Is there a gap in a qutrit chain with the moves 01 ↔ 10 and 02 ↔ 11?

Each site of an infinite chain has the states |0⟩, |1⟩, |2⟩, and H = Σhᵢ, where hᵢ acts on 2 consecutive sites as P₁ + P₂ + P₃, with orthogonal projectors on
P₁: |01⟩ − |10⟩
P₂: 3|02⟩ − 2|11⟩
P₃: |20⟩
Bound Δ, the infimum of the positive spectrum over all finite defects and domain walls between zero-energy states.

All bounds are rounded outwards (lower ones down, upper ones up).

The moves conserve the count N(1) + 2N(2). Up to period 3, the repeating patterns on which no term acts are 0, 2, 12 and 122.

On 3 sites, h₁+h₂ splits the strings on which it acts into connected classes:
001 010 100: [[1,−1,0], [−1,2,−1], [0,−1,1]]/2, eigenvalues 0, 1/2, 3/2
002 011 020 101 110: [[18,−12,0,0,0], [−12,21,0,−13,0], [0,0,44,0,−12], [0,−13,0,26,−13], [0,0,−12,−13,21]]/26, characteristic polynomial (x − 1)(676x⁴ − 2704x³ + 3211x² − 1014x + 36), eigenvalues 0.0405, 0.426, 1, 1.57, …
012 021 102 111: [[13,0,−13,0], [0,18,0,−12], [−13,0,31,−12], [0,−12,−12,16]]/26, characteristic polynomial x(x − 1)(338x² − 676x + 189), eigenvalues 0, (26 − √298)/26, 1, (26 + √298)/26
022 112: [[9,−6], [−6,4]]/13, eigenvalues 0, 1
120 (and 2 more with this spectrum): 1
201 210: [[3,−1], [−1,1]]/2, characteristic polynomial 2x² − 4x + 1, eigenvalues (2 − √2)/2, (2 + √2)/2
202 211: [[22,−6], [−6,4]]/13, characteristic polynomial 13x² − 26x + 4, eigenvalues (13 − 3√13)/13, (13 + 3√13)/13

Lower bounds. Let εₘ be the least nonzero level of m consecutive terms with open ends. Terms more than 1 apart commute, so their products are ≥ 0, and ‖h‖ ≤ 1. Squaring the block and adding its translates, as Knabe did, then gives Δ ≥ (mεₘ − 1)/(m − 1), which no length below makes positive. A semidefinite program also looks for a γ for which H² − γH splits into positive m-term pieces and positive distant products, so Δ ≥ γ.
m | largest matrix | εₘ ≥ | in the class of | unknowns in the program | γ | seconds
2 | 5 | 0.0405 | 002 | 3 | fails (≈ −0.80) | 0.03
3 | 12 | 0.0255 | 0022 | 34 | fails (≈ −0.054) | 0.05
4 | 30 | 0.0255 | 00222 | 237 | none | 0.2
5 | 76 | 0.0255 | 002221 | – | not run | 0.08
6 | 196 | 0.0255 | 0022212 | – | not run | 0.2

Upper bounds. H maps a finite defect in such patterns only to other shapes and positions of it, and any positive level among these is at least Δ (z is the Bloch phase per step, tried at ±1). A search of hundreds of defects for low levels gave these examples:
- …222 000… cannot move. On it H = 1.
- …222 0 222… and …222 11 222… form a closed class, which stays in place. On it 13H = [[22,−6], [−6,4]]. Here the lowest level is (13 − 3√13)/13 ≤ 0.1680.
- …000 1 000… only hops, in steps of 1. On it 2H = 2 − z − z⁻¹. Its rank is 0 at z = 1 but 1 at z = −1. So a band rises continuously from zero, as about 0.50 times the squared change in wave number.

Hence Δ = 0, and no block of any length could give a positive bound.